Weighted clusters for the spin-1/2 XY model on the triangular lattice, Δ = 0

Spins 1/2 sit on the infinite triangular lattice. Its 2D cell has one site (A), and A(1,0) is A shifted by (1,0) cells. Each cell's three bonds are equivalent, with J = 1: A–A(1,0), A–A(0,1), A–A(1,−1).
H = Σ J (SˣᵢSˣⱼ + SʸᵢSʸⱼ + Δ SᶻᵢSᶻⱼ) counts each bond once, with Δ = 0 and ħ = 1. Bound the ground-state energy per site, e.

Bounds are rounded outwards (lower ones down, upper ones up), and a tiny safety margin can shift even round values. Unless stated otherwise, gaps and percentages come from the printed numbers.

Let t be the mean of ⟨SˣSˣ + SʸSʸ⟩ over the bonds and z that of ⟨SᶻSᶻ⟩ over the bonds. Then e = 3t. One bond splits by its total Sᶻ, with levels −0.5, 0.5, 0. Term by term, e ≥ −3 × 0.5 = −1.5000.

Any state bounds e from above. These repeat a unit along the given cell vectors, perhaps with commuting or disjoint gates on top, so that interval arithmetic can evaluate them on the infinite lattice.
optimized unit | repeated by | e ≤
three unentangled spins | (1,1) (1,−2) | −0.375 + 10⁻⁶
three spins with 9 commuting gates exp(−iθSᶻSᶻ), one a bond, in local axes | (1,1) (1,−2) | −0.3976
one 16-site and one 2-site cluster | (4,−2) (1,4) | −0.3931
one 15-site cluster joined by two 4-site and one 3-site gate | (3,−3) (1,4) | −0.4010

For Anderson's cluster bound, spread one cell's total couplings, 3 for t and 0 for z, over the matching terms in a cluster, to make an operator W. Averaged over its symmetry copies, ⟨W⟩ = e in the ground state, so e ≥ λ for its lowest eigenvalue λ. The weights can be tuned, and other terms added with weights that cancel over equivalent places, since neither changes that average. These are six of 43 clusters tried with tuned weights, each the best trade-off of bound and simplicity in its size range, except V, picked as a weaker contrast:
I, a triangle: A, A(1,0), A(0,1)
II, A with its six neighbours: A, A(1,0), A(−1,0), A(0,1), A(0,−1), A(1,−1), A(−1,1)
III, A with its six neighbours and two further sites: A, A(−1,0), A(0,−1), A(−1,1), A(1,0), A(0,1), A(1,−1), A(−1,−1), A(−2,1)
IV, a triangle with its nine neighbours: A, A(1,0), A(0,1), A(1,1), A(1,−1), A(−1,1), A(−1,0), A(0,−1), A(2,0), A(0,2), A(2,−1), A(−1,2)
V, a triangle with three of its nine neighbours and six further sites: A, A(1,0), A(0,1), A(1,1), A(1,−1), A(−1,1), A(2,1), A(−2,1), A(1,2), A(1,−2), A(2,−2), A(−2,2)
VI, A with its six neighbours and six further sites: A, A(1,0), A(−1,0), A(0,1), A(0,−1), A(1,−1), A(−1,1), A(1,1), A(−1,−1), A(2,−1), A(−2,1), A(1,−2), A(−1,2)

The table has certified lower bounds on e, with the number of free weights in brackets. The gap is from a row's best bound to the best trial state's energy, relative to that energy's magnitude, 0.4010.
cluster | sites | bonds | equal weights | tuned weights | added pair terms | added four-site terms | gap | seconds
I | 3 | 3 | −0.5001 | none free | none free | not run | 25% | <0.1
II | 7 | 12 | −0.5340 | −0.4528 (2) | none free | −0.4517 (3) | 13% | 0.5
III | 9 | 16 | −0.5296 | −0.4438 (16) | −0.4371 (34) | not run | 9.0% | 1
IV | 12 | 24 | −0.5070 | −0.4336 (8) | −0.4299 (18) | not run | 7.2% | 2
V | 12 | 18 | −0.5001 | −0.4687 (6) | −0.4585 (14) | not run | 14% | 2
VI | 13 | 24 | −0.5147 | −0.4312 (4) | −0.4273 (10) | not run | 6.6% | 4
On VI, tuned weights close 73% of the gap from −0.5147 and added pair terms 3.4%. The 9 sites of III beat the 12 of V by 0.0214.

Number the sites of IV from 1 to 12. Each row's terms share its weight evenly.
for | terms | equal weight | mean in a ground state of that W | tuned weight
t | 1–2, 1–3, 2–3 | 0.375 | −0.157 | 0.87
t | 1–5, 1–6, 2–4, 2–5, 3–4, 3–6 | 0.75 | −0.143 | 1.01
t | 1–7, 1–8, 2–9, 2–11, 3–10, 3–12 | 0.75 | −0.042 | 0.68
t | 4–9, 4–10, 5–8, 5–11, 6–7, 6–12 | 0.75 | −0.235 | 0.31
t | 7–8, 9–11, 10–12 | 0.375 | −0.354 | 0.13
z | 1–2, 1–3, 2–3 | 0 | −0.073 | 0.02
z | 1–5, 1–6, 2–4, 2–5, 3–4, 3–6 | 0 | −0.060 | 0
z | 1–7, 1–8, 2–9, 2–11, 3–10, 3–12 | 0 | −0.026 | 0.11
z | 4–9, 4–10, 5–8, 5–11, 6–7, 6–12 | 0 | −0.080 | −0.09
z | 7–8, 9–11, 10–12 | 0 | −0.140 | −0.04
Equal weights let t be −0.354 on 7–8 but −0.042 on the equivalent 1–7. Tuning gives these two terms the weights 0.043 and 0.11, and both means become −0.144 in a mixture of the tuned W's lowest states. For total Sᶻ = 0, 1, 2, 3, 4, W's lowest levels are −0.4336, −0.4300, −0.4208, −0.4092, −0.3574, and no other sector goes below the least of them. With these rounded weights, interval Cholesky factorization proves W ≥ −0.4337, so e ≥ −0.4337. The table's −0.4336 comes from a separate certificate, with the weights tuned to seven decimals.

That optimum still tells apart operators that the lattice makes equivalent. Added terms equalize the sets (a), (b) and (c) in turn, each the best of up to four tried, using six of the ten further free weights.
set | added terms | mean just before its turn | weight
(a) | SˣSˣ + SʸSʸ on 1–9, 1–10, 2–7, 2–12, 3–8, 3–11 | −0.073 | 0.08
(a) | SˣSˣ + SʸSʸ on 4–5, 4–6, 5–6 | −0.105 | 0
(a) | SˣSˣ + SʸSʸ on 7–12, 8–11, 9–10 | −0.120 | −0.08
(b) | Sᶻ₁Sᶻ₉, Sᶻ₁Sᶻ₁₀, Sᶻ₃Sᶻ₁₁, Sᶻ₂Sᶻ₇, Sᶻ₃Sᶻ₈, Sᶻ₂Sᶻ₁₂ | −0.006 | 0.07
(b) | Sᶻ₄Sᶻ₅, Sᶻ₄Sᶻ₆, Sᶻ₅Sᶻ₆ | −0.016 | −0.05
(b) | Sᶻ₇Sᶻ₁₂, Sᶻ₈Sᶻ₁₁, Sᶻ₉Sᶻ₁₀ | −0.017 | −0.02
(c) | SˣSˣ + SʸSʸ on 1–4, 2–6, 3–5 | 0.194 | 0
(c) | SˣSˣ + SʸSʸ on 1–11, 1–12, 2–8, 2–10, 3–7, 3–9 | 0.193 | −0.04
(c) | SˣSˣ + SʸSʸ on 4–11, 4–12, 5–7, 5–9, 6–8, 6–10 | 0.214 | 0.04
The ten earlier weights are now 0.9, 1.03, 0.72, 0.26, 0.09, 0.02, −0.03, 0.11, −0.08, −0.02. With this rounding, W ≥ −0.4303, so e ≥ −0.4303, a gain of 0.0034. With unrounded weights, the three steps bring 78.6%, 8.6% and 12.8% of the gain. The table's −0.4299 comes from a separate certificate, with all 18 free weights tuned to seven decimals.

The best lower bound is the table's entry for VI with added pair terms, whose certificate isn't printed. So −0.4273 ≤ e ≤ −0.4010, which is 0.0260 to 0.0523 below the unentangled state's −0.375. Diagonalizing 12 sites with periods (3,0) (2,−4) gives an uncertified −0.4278, which the lower bound rules out for the infinite lattice.
uncertified mean | optimum of cluster VI | best trial state | difference × coefficient in e
t | −0.1424 | −0.1337 | 0.0261
z | −0.0466 | −0.0287 | 0.0000
The last column adds up to 0.0261, which differs from cluster VI's gap of 0.0263 owing to rounding.

Retuning cluster IV, without added terms, at other values of Δ gives these bounds, beside its uncertified means:
Δ | e ≥ | t | z
−0.6 | −0.4501 | 0.00 | 0.25
−0.4 | −0.3833 | −0.14 | −0.03
−0.2 | −0.4053 | −0.14 | −0.04
0.2 | −0.4659 | −0.14 | −0.06
0.4 | −0.5011 | −0.14 | −0.06
0.8 | −0.5775 | −0.14 | −0.07
Used as a trial state at another Δ, the original ground state has energy e + (3z)(Δ), which can't be below that row's bound. Since e ≤ −0.4010, Δ = 0.8 gives z ≥ (−0.5775 + 0.4010)/2.4 ≥ −0.074 and Δ = −0.4 gives z ≤ (−0.3833 + 0.4010)/(−1.2) ≤ −0.014.